Bounds on the pair-binding energy of a seven-site cluster with 13 bonds in the attractive Hubbard model

The seven sites have one orbital each, and the 13 bonds are 1–2–3–4–5–6, 1–5, 2–4, 2–6, 2–7, 3–5, 3–6, 3–7 and 5–7. The Hamiltonian is H = −t Σ hᵢⱼ + U Σ nᵢ↑nᵢ↓, where hᵢⱼ = Σσ (c†ᵢσ cⱼσ + h.c.) hops along a bond. Here t = −1 and U = −1, so energies are in units of |t|.

E(N) is the lowest energy of this finite lattice model with N electrons and any spin. We bound Δ = E(8) + E(6) − 2E(7).

Bounds are rounded outwards (lower ones down, upper ones up). Differences and percentages come from the printed numbers.

The one-electron levels are −2.8305, −1.4861, 0 (three times), 0.3606 and 3.9560, so seven free electrons leave an open shell, with three in the three orbitals at 0.

energy | N = 6 | N = 7 | N = 8 | second difference
free electrons | −8.6332 | −8.6332 | −8.6332 | 0.0000
least interaction energy | −3 | −3 | −4 | −1
best determinant found (upper bounds) | −10.494 | −10.693 | −11.502 | −0.610
Lanczos vector (upper bounds) | −10.529 | −10.781 | −11.574 | −0.541

The Lanczos vectors have spins 0, 1/2 and 0. To prove Δ < 0, a lower bound on E(7) must exceed the mean of its neighbours' upper bounds, −11.0515. For each N we minimize ⟨H⟩ over moments for which ⟨A†B⟩ is a positive semidefinite matrix and ⟨A†(Σnᵢ − N)⟩ = 0, averaging over the 12 permutations of the sites that preserve H, and verify the dual solution in interval arithmetic. For N = 7 every multiplet has a member with total Sᶻ = ½, so that is fixed too. Rung 0 draws A and B from 1, cᵢσ, nᵢ, nᵢ↑nᵢ↓, cᵢ↑cᵢ↓ and the spins Sᵢ, and each later rung adds a family, all together with adjoints, spin-rotated images and i ↔ j.

rung | added | most moments | seconds | E(6) ≥ | E(7) ≥ | E(8) ≥ | Δ ≥ | Δ ≤
0 | – | 110 | 0.2 | −11.634 | −11.634 | −12.634 | −2.706 | 1.165
1 | nᵢ↓cᵢ↑ on the 7 sites | 154 | 0.2 | −10.796 | −11.113 | −11.837 | −1.071 | 0.123
2 | c†ⱼ↓cᵢ↑cᵢ↓ on the 13 bonds | 349 | 0.4 | −10.767 | −11.039 | −11.804 | −1.009 | −0.025
3 | nᵢcⱼ↑ on the 13 bonds | 602 | 0.9 | −10.569 | −10.903 | −11.620 | −0.627 | −0.297
4 | c†c and cc on all 21 pairs (the D, Q and G conditions) | 817 | 2.3 | −10.534 | −10.792 | −11.580 | −0.552 | −0.519
5 | c†ₖ↓cᵢ↑cᵢ↓ on the 8 pairs i, k two bonds apart | 956 | 2.8 | −10.531 | −10.785 | −11.577 | −0.546 | −0.533
6 | nᵢcₖ↑ on the 8 pairs i, k two bonds apart | 1034 | 3.9 | −10.531 | −10.785 | −11.576 | −0.545 | −0.533
7 | Sᶻᵢcⱼ↑ + S⁻ᵢcⱼ↓ on the 13 bonds | 1446 | 6.7 | −10.530 | −10.783 | −11.575 | −0.543 | −0.537

Rung 2 is the first to prove Δ < 0, so no chemical potential makes N = 7 the ground state. Moving one electron between two separate copies that hold 7 each lowers their total energy by 0.537 to 0.543. Rung 4 shows that the determinants' −0.610 is too low. The last brackets on the three energies are 0.001, 0.002 and 0.001 wide, which makes that on Δ 0.006 wide, or 1.1% of the trial states' |Δ|.

Rung 7 gives these bounds when it is told less about the sector. With only the mean number fixed, it admits an equal mixture of 6 and 8 electrons, so no list of operators could prove Δ < 0.

rung 7 with | E(6) ≥ | E(7) ≥ | E(8) ≥ | Δ ≥ | Δ ≤
no condition on Sᶻ | −10.530 | −11.044 | −11.575 | −0.543 | −0.015
only ⟨Σnᵢ⟩ = N | −10.530 | −11.053 | −11.575 | −0.543 | 0.003

These are some of the last rung's uncertified moments, with the symmetry-averaged trial states' in brackets.

moment | N = 6 | N = 7 | N = 8
⟨n₁⟩ | 0.300 (0.299) | 0.324 (0.322) | 0.305 (0.304)
⟨n₂⟩ | 1.579 (1.585) | 1.093 (1.090) | 1.565 (1.569)
⟨n₃⟩ | 1.384 (1.384) | 1.343 (1.343) | 1.337 (1.337)
⟨n₄⟩ | 0.386 (0.382) | 1.049 (1.051) | 1.076 (1.074)
Σ⟨nᵢ↑nᵢ↓⟩ | 1.987 (1.986) | 2.225 (2.220) | 3.020 (3.018)

Around other electron numbers, rung 7 gives:

N | E(N) ≥ | E(N) ≤ | Δ ≥ | trial Δ | Δ ≤
3 | −7.423 | −7.422 | – | – | –
4 | −9.440 | −9.439 | 1.722 | 1.724 | 1.726
5 | −9.733 | −9.732 | −0.506 | −0.504 | −0.502
6 | −10.530 | −10.529 | 0.542 | 0.545 | 0.547
7 | −10.783 | −10.781 | −0.543 | −0.541 | −0.537
8 | −11.575 | −11.574 | 0.537 | 0.540 | 0.542
9 | −11.828 | −11.827 | −0.537 | −0.535 | −0.533
10 | −12.616 | −12.615 | 0.851 | 0.853 | 0.855
11 | −12.551 | −12.550 | – | – | –